Casimir bounds for a Heisenberg magnet on an infinite decorated chain of four sites per cell

Site i has spin sᵢ and spin vector Sᵢ (ħ = 1). H is the sum of h over all shifts of the site numbers by multiples of 4. Enclose the ground-state energy per cell, e₀, for
  (a) h = 3S₁·S₄ + 4S₁·S₅ + S₂·S₄ + 4S₂·S₆ + S₃·S₄ + S₃·S₆, with spin 2 on sites 1 and 4; 1 on sites 2 and 3
  (b) h = S₁·S₄ + S₁·S₅ + S₂·S₄ + S₂·S₆ + S₃·S₄ + S₃·S₆, with all spins 3/2
  (c) h = 4S₁·S₄ + S₁·S₅ + S₂·S₄ + 4S₂·S₆ + 4S₃·S₄ + S₃·S₆, with spin 3/2 on sites 1, 2 and 3; 1 on site 4

Bounds are rounded outwards (lower ones down, upper ones up). Percentages come from the rounded numbers as printed.

(a) Giving each term its own lowest eigenvalue, e₀ ≥ −58. Larger blocks can do better, and the addition of angular momenta solves some of them. Translates of a term count as the same term.

If the spins of two groups of sites add up to p ≥ q, the scalar product of their spin vectors is at least −q(p + 1). Allowing stars (a site with some of its neighbours), write h as the sum of the left sides in
  2S₅·(S₁ + S₈ + S₉) ≥ −2·2·7 = −28
  S₆·(S₂ + S₁₀) ≥ −1·3 = −3
  S₆·(S₂ + S₃ + S₈ + S₁₀) ≥ −1·6 = −6
  S₄·(S₁ + S₃) ≥ −2·4 = −8
The shared terms add up: 2·2 = 4 for S₁·S₅; 2 + 1 = 3 for S₁·S₄; 1·2 + 1·2 = 4 for S₂·S₆. So e₀ ≥ −45. Allowing bipartite blocks (two groups with every bond between them) gains nothing.

For an upper bound, take the state, repeated every eight sites, with
  S₁ᶻ = S₈ᶻ = −2, S₂ᶻ = S₃ᶻ = −1, S₄ᶻ = S₅ᶻ = 2, S₆ᶻ = S₇ᶻ = 1
A bond between separate factors of the state gives ⟨Sᵢᶻ⟩⟨Sⱼᶻ⟩. Two cells give e₀ ≤ [3·(−2)·2 + 4·(−2)·2 + (−1)·2 + 4·(−1) + (−1)·2 − 1 + 3·2·(−2) + 4·2·(−2) − 2 + 4·(−1) − 2 − 1]/2 = −37.

Hence −45 ≤ e₀ ≤ −37, a gap of 22% of the trial energy's depth below the spectrum's mean (at 0).

(b) Term by term, e₀ ≥ −45/2.

Allowing stars, write h as the sum of the left sides in
  (1/2)S₅·(S₁ + S₈ + S₉) ≥ −(1/2)·(3/2)·(11/2) = −33/8
  (1/2)S₆·(S₂ + S₃ + S₈ + S₁₀) ≥ −(1/2)·(3/2)·7 = −21/4
  (1/2)S₃·(S₄ + S₆) ≥ −(1/2)·(3/2)·4 = −3
  (1/2)S₄·(S₁ + S₂ + S₃) ≥ −33/8
Here (1/2)·2 = 1 for S₁·S₅, S₂·S₆; 1/2 + 1/2 = 1 for S₁·S₄, S₃·S₆, S₂·S₄, S₃·S₄. So e₀ ≥ −33/2 = −16.5. Allowing bipartite blocks gains nothing.

For an upper bound, take the state, repeated every eight sites, with
  S₁ + S₂ + S₃ (spin 9/2) and S₄ coupled to spin 3 down, with scalar product −33/4 and ⟨S₁ᶻ⟩ = ⟨S₂ᶻ⟩ = ⟨S₃ᶻ⟩ = −11/8, ⟨S₄ᶻ⟩ = 9/8
  S₅ᶻ = S₆ᶻ = S₇ᶻ = 3/2, S₈ᶻ = −3/2
In a group of sites at its largest spin p, Sᵢ acts as sᵢ/p times the group's spin, and an inner bond gives sᵢsⱼ. The moments follow from a rule: if spins p and q are coupled to total spin S with Sᶻ = S, the first has the mean z component [S(S+1) + p(p+1) − q(q+1)]/(2S + 2). Two cells give e₀ ≤ [−11/4 + (−11/8)·(3/2) − 11/4 + (−11/8)·(3/2) − 11/4 + (−11/8)·(3/2) + (3/2)·(−3/2) + (3/2)·(−11/8) + (3/2)·(−3/2) + (3/2)·(−11/8) + (3/2)·(−3/2) + (3/2)·(−11/8)]/2 = −219/16 = −13.6875.

Hence −16.5 ≤ e₀ ≤ −13.6875, a gap of 21% of the trial energy's depth below the spectrum's mean (at 0).

(c) Term by term, e₀ ≥ −45.

Allowing stars, write h as the sum of the left sides in
  (1/2)S₃·S₄ ≥ −(1/2)·1·(5/2) = −5/4
  (1/2)S₅·(S₁ + S₈ + S₉) ≥ −(1/2)·(3/2)·5 = −15/4
  S₆·(S₂ + S₁₀) ≥ −(3/2)·4 = −6
  S₆·(S₂ + S₃ + S₈ + S₁₀) ≥ −(3/2)·(13/2) = −39/4
  (7/2)S₄·(S₁ + S₃) ≥ −(7/2)·1·4 = −14
Here 1/2 + 7/2 = 4 for S₃·S₄, S₁·S₄; (1/2)·2 = 1 for S₁·S₅; 1·2 + 1·2 = 4 for S₂·S₆. So e₀ ≥ −139/4 = −34.75. Allowing bipartite blocks gains nothing.

For an upper bound, take the state, repeated every eight sites, with
  S₁ + S₃ (spin 3) and S₄ coupled to spin 2 down, with scalar product −4 and ⟨S₁ᶻ⟩ = ⟨S₃ᶻ⟩ = −4/3, ⟨S₄ᶻ⟩ = 2/3
  S₅ + S₇ (spin 3) and S₈ coupled to spin 2 up, with scalar product −4 and ⟨S₅ᶻ⟩ = ⟨S₇ᶻ⟩ = 4/3, ⟨S₈ᶻ⟩ = −2/3
  S₂ᶻ = −3/2, S₆ᶻ = 3/2
Two cells give e₀ ≤ [4·(−2) + (−4/3)·(4/3) + (−3/2)·(2/3) + 4·(−3/2)·(3/2) + 4·(−2) + (−4/3)·(3/2) + 4·(−2) + (4/3)·(−4/3) + (3/2)·(−2/3) + 4·(3/2)·(−3/2) + 4·(−2) + (4/3)·(−3/2)]/2 = −268/9 ≤ −29.7777.

Hence −34.75 ≤ e₀ ≤ −29.7777, a gap of 17% of the trial energy's depth below the spectrum's mean (at 0).